Stability against breakup of charges (+2, +2, −1, −2) of masses (3, 3, 1.5, 1) in a plane

Four point charges move in a continuous plane, with H = Σ pᵢ²/2mᵢ + Σᵢ<ⱼ qᵢqⱼ/rᵢⱼ and ħ = 1. Particles 1 to 4 have charges +2, +2, −1, −2 and masses 3, 3, 1.5, 1. E is the bottom of the spectrum, at zero total momentum, with identical particles symmetric in space. Labels such as 13 name groups of particles. Is there a bound state, and by how much?

All bounds are rounded outwards (lower ones down, upper ones up), with T and the required −V rounded up. Percentages come from the printed numbers and, except the first trial function's, are rounded down.

By the HVZ theorem the continuum starts at the lowest breakup into two fragments. A trial energy proves binding only against lower bounds on those. A fragment with no attraction counts as 0, and a pair with attraction −g/r and ν = 1/mᵢ + 1/mⱼ has −2g²/ν. Triples are bounded below by a verified local energy (Barta) or by their pairs. Upper bounds come from Gaussians or from their own breakups. Rounded outwards:
13, 23: g = 2, ν = 1, energy −8
14, 24: g = 4, ν = 4/3, energy −24
123: [−8.018, −8.000], not shown to be below its pair 13
124: [−27.859, −27.690], at least 15% below its pair 14
134, 234: [−24.107, −24.022], at least 0.091% below its pair 14

The breakups, up to symmetry, are:
fragments | their charges | energy
13 + 24 | +1, 0 | −32
124 + 3 | +2, −1 | [−27.859, −27.690]
134 + 2 | −1, +2 | [−24.107, −24.022]
123 + 4 | +3, −2 | [−8.018, −8.000]
12 + 34 | +4, −3 | 0
The lowest is 13 + 24.

A first trial function is exp(−Σ aᵢⱼrᵢⱼ²), with a₁₃ = a₂₃ = 2.6, a₁₄ = a₂₄ = 6.2 and the rest zero. Its kinetic energy is Σaν ≈ (2 × 2.6 × 1 + 2 × 6.2 × 4/3) ≈ 21.7. Each ⟨1/r⟩ is √(2π/Ω), where Ω is the pair's resistance in a network of conductances aᵢⱼ: Ω₁₂ = 0.2273, Ω₁₃ = Ω₂₃ = 0.2491, Ω₁₄ = Ω₂₄ = 0.1375, Ω₃₄ = 0.2730. The potential energy is 4 × 5.258 − 4 × 5.022 − 8 × 6.760 + 2 × 4.797 ≈ −43.5. The total, about −21.8, is 32% short of −32.000.

Sums of such Gaussians, symmetrized and with every aᵢⱼ locally optimized as a random search adds terms, under a growing cap on their widths, give in ball arithmetic the upper bounds U. Margins are relative, and rounded down.
Gaussians | U | margin below −32.000 | seconds
1 | −26.6 | −16.9% | 0.02
3 | −32.3 | 0.937% | 0.07
8 | −35.2 | 10.0% | 0.3
20 | −35.962 | 12.3% | 1
60 | −36.112 | 12.8% | 2.3
200 | −36.124 | 12.8% | 11

U first passes −32.000 with three Gaussians. The system is bound, by at least 4.12. A separate splitting of H into triples gives E ≥ −40.82, so the binding energy is at most 8.82.

In the last trial state (⟨1/r⟩ is rounded so as to raise the energy, and ⟨r⟩ is uncertified):
pairs | qᵢqⱼ | ⟨1/r⟩ | ⟨r⟩ | ⟨r⟩ of the pair alone
12 | +4 | 4.3795 | 0.322 | –
13, 23 | −2 | 6.4476 | 0.300 | 0.250
14, 24 | −4 | 9.1464 | 0.234 | 0.167
34 | +2 | 4.5978 | 0.350 | –
Its potential energy is thus V ≤ −72.248, and its kinetic energy is found to be T ≤ 15.933/m₁ + 15.933/m₂ + 8.2762/m₃ + 19.986/m₄. For other masses the same state, best dilated, gives E ≤ −V²/(4T). That proves binding if it's below each breakup whose fragments don't have opposite charges, since a 1/r tail binds any that do. For example:
change | T | E ≤ | those breakups ≥ | verdict
m₁ × 0.8 | 37.454 | −34.84 | −31.39 (13 + 24) | bound
m₁ × 1.25 | 35.064 | −37.21 | −33.27 (14 + 23) | bound
m₃ × 0.8 | 37.505 | −34.79 | −30.86 (13 + 24) | bound
m₃ × 1.25 | 35.022 | −37.26 | −33.24 (13 + 24) | bound
m₄ × 0.8 | 41.122 | −31.73 | −28.22 (13 + 24) | bound
m₄ × 1.25 | 32.129 | −40.61 | −36.24 (13 + 24) | bound
m₁ and m₂ × 0.8 | 38.781 | −33.64 | −29.98 (13 + 24) | bound
m₁ and m₂ × 1.25 | 34.002 | −38.37 | −33.84 (13 + 24) | bound
At the original masses it's enough that −V ≥ 68.001 > √(4 × 36.126 × 32.000). The repulsions add up to at most 26.72 and can only raise thresholds, so they could all be 15% stronger.